Charge transfer with seven strictly correlated electrons on 8 sites of a square lattice

A finite lattice model has seven electrons, at most two per site. The sites are A (0,0), B (1,0), C (1,1), D (0,2), E (3,0), F (4,0), G (3,1), H (4,1):

  A B   E F
    C   G H
  D

The Coulomb pair energy 60/r is rounded to w = 60, 42, 30, 27, 20, 19, 17, 15, 15, 13 at squared distances r² = 1, 2, 4, 5, 9, 10, 13, 16, 17, 20. A pair on one site has w = 180. For 0 ≤ x ≤ 1 the mean occupations are ρ = A x, B 0.5, C 0.7, D 1.9 − x, E 0.9, F 1.4, G 0.7, H 0.9. A plan is a mixture of configurations (lists of occupied sites) with these means, and V(x) is the least mean repulsion of any plan.

The pair energies are
    A   B   C   D   E   F   G   H
A 180  60  42  30  20  15  19  15
B     180  60  27  30  20  27  19
C         180  42  27  19  30  20
D             180  17  13  19  15
E                 180  60  60  42
F                     180  42  60
G                         180  60
H                             180

Lower bounds. For a potential u on the sites, let c be the least of repulsion minus summed u over the 1016 configurations. Averaging over a plan gives V(x) ≥ c + Σ u_i ρ_i(x), a line of slope u_A − u_D. Each u below is optimal at the stated x, and a configuration that attains c is in brackets.
1. At x = 0, u = (0, 38, 68, 145, 98, 200, 85, 85) has c = 667 − 681 = −14 (ACDEFGH) and Σuρ = 846.3 − 145x, so V ≥ 832.3 − 145x.
2. At x = 1, u = (37, 76, 73, 0, 106, 207, 90, 90) has c = 653 − 589 = 64 (ABCDEFH) and Σuρ = 618.3 + 37x, so V ≥ 682.3 + 37x.
3. Lines 1 and 2 cross at x ≈ 0.82, where u = (0, 39, 36, 106, 69, 170, 53, 53) has c = 653 − 473 = 180 (ABCDEFH) and Σuρ = 631 − 106x, so V ≥ 811 − 106x.
4. Lines 1 and 3 cross at x ≈ 0.55, where u = (0, 39, 42, 118, 75, 176, 59, 59) has c = 824 − 686 = 138 (ABDDFFG) and Σuρ = 681.4 − 118x, so V ≥ 819.4 − 118x.
5. Lines 1 and 4 cross at x ≈ 0.48, where u = (0, 38, 66, 143, 98, 200, 83, 83) has c = 784 − 790 = −6 (ACDEFFG) and Σuρ = 837.9 − 143x, so V ≥ 831.9 − 143x.
6. Lines 3 and 4 cross at x = 0.7, where u = (0, 39, 36, 112, 75, 176, 59, 59) has c = 824 − 674 = 150 (ABDDFFG) and Σuρ = 665.8 − 112x, so V ≥ 815.8 − 112x.

Upper bounds. At both ends, and wherever the highest line changes, a plan attains it:
x = 0: 0.3 BDDEFGH + 0.2 CDDEFFH + 0.2 CDDEFGH + 0.1 BCDDEFH + 0.1 BCDFFGH + 0.1 CDDEFFG costs 0.3·782 + 0.2·927 + 0.2·812 + 0.1·765 + 0.1·807 + 0.1·927 = 832.3.
Lines 1 and 5, x = 0.4/2 = 0.2: 0.3 BDDEFGH + 0.2 ACDEFGH + 0.2 CDDEFFH + 0.1 BCDDEFH + 0.1 BCDFFGH + 0.1 CDDEFFG costs 0.3·782 + 0.2·667 + 0.2·927 + 0.1·765 + 0.1·807 + 0.1·927 = 803.3.
Lines 5 and 4, x = 12.5/25 = 0.5: 0.3 ACDEFGH + 0.2 ACDEFFH + 0.2 BDDEFGH + 0.1 BCDDEFH + 0.1 BCDFFGH + 0.1 BDDEFFG costs 0.3·667 + 0.2·784 + 0.2·782 + 0.1·765 + 0.1·807 + 0.1·899 = 760.4.
Lines 4 and 6, x = 3.6/6 = 0.6: 0.4 ACDEFGH + 0.2 BCDEFFH + 0.2 BDDEFGH + 0.1 ABDDFFG + 0.1 ACDEFFH costs 0.4·667 + 0.2·823 + 0.2·782 + 0.1·824 + 0.1·784 = 748.6.
Lines 6 and 3, x = 4.8/6 = 0.8: 0.4 ACDEFGH + 0.2 ABDEFGH + 0.2 BCDEFFH + 0.1 ABDDFFG + 0.1 ACDEFFH costs 0.4·667 + 0.2·670 + 0.2·823 + 0.1·824 + 0.1·784 = 726.2.
Lines 3 and 2, x = 128.7/143 = 0.9: 0.3 ABDEFGH + 0.3 ACDEFGH + 0.2 ACDEFFH + 0.1 ABCDFFG + 0.1 BCDEFFH costs 0.3·670 + 0.3·667 + 0.2·784 + 0.1·754 + 0.1·823 = 715.6.
x = 1: 0.3 ABDEFGH + 0.2 ACDEFFH + 0.2 ACDEFGH + 0.1 ABCDEFH + 0.1 ABCFFGH + 0.1 ACDEFFG costs 0.3·670 + 0.2·784 + 0.2·667 + 0.1·653 + 0.1·844 + 0.1·784 = 719.3.
Mixing neighbouring plans attains it in between, so V is exact throughout. Its greatest sag below its end-to-end chord is 15.9, and relative to that the largest gap was 68% with 2 lines, 12% with 3 and 3.8% with 4 or 5.

At a kink two potentials are optimal, so their difference stops a combination of counts n from fluctuating:
x | slope | in every optimal plan
0.2 | −145 → −143 | n(ABEF) = 3
0.5 | −143 → −118 | 25n(B) + 24n(A) + n(E) − n(D) = 24, and also n(AB) = 1
0.6 | −118 → −112 | n(CD) = 2
0.8 | −112 → −106 | n(ABC) = 2
0.9 | −106 → 37 | n(D) = 1
For any bias b between −106 and 37, V(x) − bx is least at x = 0.9.